A correlation in the Ising antiferromagnet in a field on a two-dimensional net with coordination 3 and 6

The infinite net has sites A, B and C in each cell (x,y). The bonds are A–B(−1,0), A–C, A–C(0,−1), B–C, B–C(0,−1), C–C(0,1) and their translates, where a bare letter means cell 0. Each site has a spin + or −, and δᵢⱼ is 1 for equal spins and 0 otherwise, while uᵢ is 1 for + and 0 for −. The Boltzmann weight has a factor (2/3)^δᵢⱼ for each bond and 3^uᵢ for each site. Up to a shift of the energy's zero, that is H = −ΣJσᵢσⱼ − hΣσᵢ with βJ = −0.203 and βh = 0.549. Bound ⟨δᵢⱼ⟩ on sites A and C(0,−1), averaged over the lattice's symmetries, in any periodic Gibbs state.

Bounds are rounded outwards (lower ones down, upper ones up), and the gaps between them come from the printed numbers.

Averaging over lattice symmetries keeps a state Gibbs. In a Gibbs state any finite set of free sites has Boltzmann probabilities given its boundary (the Dobrushin–Lanford–Ruelle equations), but the boundary's distribution is unknown. So any quantity's average lies between its least and greatest conditional mean, and terms that average to zero by symmetry may be added to it first. The tables give these conditional means, with one boundary state for each distinct row of means, and in each ⟨X⟩ is the wanted average.

Let site 0 = A be free, with the boundary 1 = B(−1,0), 2 = C, 3 = C(0,−1). Take X = (δ₀₂ + δ₀₃)/2, Y = u₀ and V = u₁. By symmetry ⟨Y⟩ = ⟨V⟩.
boundary | odds +:− | X | Y | V | X + (1/10)(Y − V) | X − (1/6)(Y − V)
+++ | 8:9 | 8/17 | 8/17 | 1 | 0.418 | 19/34
++− | 2:1 | 1/2 | 2/3 | 1 | 0.467 | 0.556
+−− | 9:2 | 2/11 | 9/11 | 1 | 9/55 | 0.212
−++ | 2:1 | 2/3 | 2/3 | 0 | 0.733 | 0.556
−+− | 9:2 | 1/2 | 9/11 | 0 | 0.582 | 0.364
−−− | 81:8 | 8/89 | 81/89 | 0 | 0.181 | −0.062
X + (1/10)(Y − V) is least at +−−, so ⟨X⟩ ≥ 9/55. X − (1/6)(Y − V) is greatest at +++, so ⟨X⟩ ≤ 19/34.

Let sites 0 = C(0,−1) and 1 = A be free, with the boundary 2 = A(0,−1), 3 = B(0,−1), 4 = B, 5 = C, 6 = C(0,−2), 7 = B(−1,0). Take X = δ₀₁, Y = u₀, V = (u₅ + u₆)/2 and W = u₅. By symmetry ⟨Y⟩ = ⟨V⟩ and ⟨Y⟩ = ⟨W⟩.
boundary | odds ++:+−:−+:−− | X | Y | V | W | X − (1/7)(Y − V) | X − (1/15)(Y − V) − (1/8)(Y − W)
++++++ | 128:144:486:243 | 53/143 | 0.272 | 1 | 1 | 0.475 | 0.510
+++++− | 64:32:243:54 | 118/393 | 32/131 | 1 | 1 | 0.408 | 0.445
++++−+ | 32:36:54:27 | 59/149 | 68/149 | 1/2 | 1 | 0.402 | 0.467
++++−− | 16:8:27:6 | 22/57 | 8/19 | 1/2 | 1 | 0.397 | 0.464
+++−++ | 16:8:27:6 | 22/57 | 8/19 | 1/2 | 0 | 0.397 | 0.339
+++−+− | 144:32:243:24 | 168/443 | 176/443 | 1/2 | 0 | 349/886 | 0.336
+++−−+ | 12:6:9:2 | 14/29 | 18/29 | 0 | 0 | 0.394 | 0.364
+++−−− | 108:24:81:8 | 116/221 | 132/221 | 0 | 0 | 0.440 | 0.410
++−+++ | 32:36:54:27 | 59/149 | 68/149 | 1 | 1 | 0.474 | 0.500
++−++− | 16:8:27:6 | 22/57 | 8/19 | 1 | 1 | 0.469 | 0.497
++−+−+ | 8:9:6:3 | 11/26 | 17/26 | 1/2 | 1 | 0.401 | 0.456
++−+−− | 12:6:9:2 | 14/29 | 18/29 | 1/2 | 1 | 0.466 | 0.522
++−−++ | 12:6:9:2 | 14/29 | 18/29 | 1/2 | 0 | 0.466 | 0.397
++−−+− | 108:24:81:8 | 116/221 | 132/221 | 1/2 | 0 | 0.511 | 0.444
++−−−+ | 54:27:18:4 | 58/103 | 81/103 | 0 | 0 | 0.451 | 0.412
++−−−− | 243:54:81:8 | 251/386 | 297/386 | 0 | 0 | 0.540 | 0.503
+−−+++ | 8:9:6:3 | 11/26 | 17/26 | 1 | 1 | 0.473 | 0.489
+−−++− | 12:6:9:2 | 14/29 | 18/29 | 1 | 1 | 0.537 | 0.555
+−−+−+ | 24:27:8:4 | 4/9 | 17/21 | 1/2 | 1 | 0.400 | 0.448
+−−+−− | 54:27:18:4 | 58/103 | 81/103 | 1/2 | 1 | 0.522 | 0.571
+−−−++ | 54:27:18:4 | 58/103 | 81/103 | 1/2 | 0 | 0.522 | 0.446
+−−−+− | 243:54:81:8 | 251/386 | 297/386 | 1/2 | 0 | 0.612 | 0.536
+−−−−+ | 486:243:72:16 | 502/817 | 729/817 | 0 | 0 | 0.487 | 0.443
+−−−−− | 2187:486:324:32 | 0.7326 | 0.8825 | 0 | 0 | 0.607 | 0.563
−−−+++ | 24:27:8:4 | 4/9 | 17/21 | 1 | 1 | 0.472 | 0.481
−−−++− | 54:27:18:4 | 58/103 | 81/103 | 1 | 1 | 0.594 | 3733/6180
−−−+−+ | 216:243:32:16 | 232/507 | 153/169 | 1/2 | 1 | 0.400 | 0.442
−−−+−− | 486:243:72:16 | 502/817 | 729/817 | 1/2 | 1 | 0.558 | 0.602
−−−−++ | 486:243:72:16 | 502/817 | 729/817 | 1/2 | 0 | 0.558 | 0.477
−−−−+− | 2187:486:324:32 | 0.733 | 0.882 | 1/2 | 0 | 0.678 | 0.597
−−−−−+ | 4374:2187:288:64 | 0.642 | 0.949 | 0 | 0 | 0.506 | 0.460
−−−−−− | 19683:4374:1296:128 | 0.7775 | 0.9441 | 0 | 0 | 0.643 | 0.597
X − (1/7)(Y − V) is least at +++−+−, so ⟨X⟩ ≥ 349/886. X − (1/15)(Y − V) − (1/8)(Y − W) is greatest at −−−++−, so ⟨X⟩ ≤ 3733/6180.

Using every such identity gives a linear program for the boundary states' probabilities. Each row below adds one set of free sites, which replaces any that it contains. Gaps are relative to |⟨δᵢⱼ⟩ − 1/2|, the distance from random states, which is 0.0416 at the last row's midpoint.
region added | unknowns | ⟨δᵢⱼ⟩ ≥ | ⟨δᵢⱼ⟩ ≤ | gap | time
each single site | 30 | 0.409 | 0.506 | 233% | 0.01 s
B(−1,0), A | 31 | 0.431 | 0.481 | 120% | 0.01 s
C(0,−1), A | 71 | 0.442 | 0.478 | 87% | 0.02 s
C, C(0,1) | 155 | 0.446 | 0.472 | 63% | 0.04 s
A, C, A(0,1) | 127 | 0.449 | 0.472 | 55% | 0.03 s
B(0,−1), C(0,−1), A | 163 | 0.450 | 0.472 | 53% | 0.04 s
A, B, C, A(0,1) | 155 | 0.452 | 0.463 | 26% | 0.05 s
A, B, C, A(0,1), B(0,1) | 115 | 0.452 | 0.463 | 26% | 0.03 s
A, B, C, A(1,0), A(0,1), B(0,1) | 212 | 0.4560 | 0.4608 | 12% | 0.1 s
A, B, C, A(1,0), A(0,1), B(0,1), A(1,1) | 156 | 0.4560 | 0.4608 | 12% | 0.09 s

In row 10, the range is [0.3827, 0.5781] from one region and its own symmetries alone, [0.4496, 0.4698] with identities between single sites and [0.4556, 0.4610] with those between pairs. With the weight (2/3)^(δᵢⱼ) changed to w^(δᵢⱼ), row 10 gives [0.2941, 0.3427] at w = 1/3, [0.3837, 0.3994] at w = 1/2, [0.5183, 0.5193] at w = 4/5 and [0.5566, 0.5569] at w = 7/8.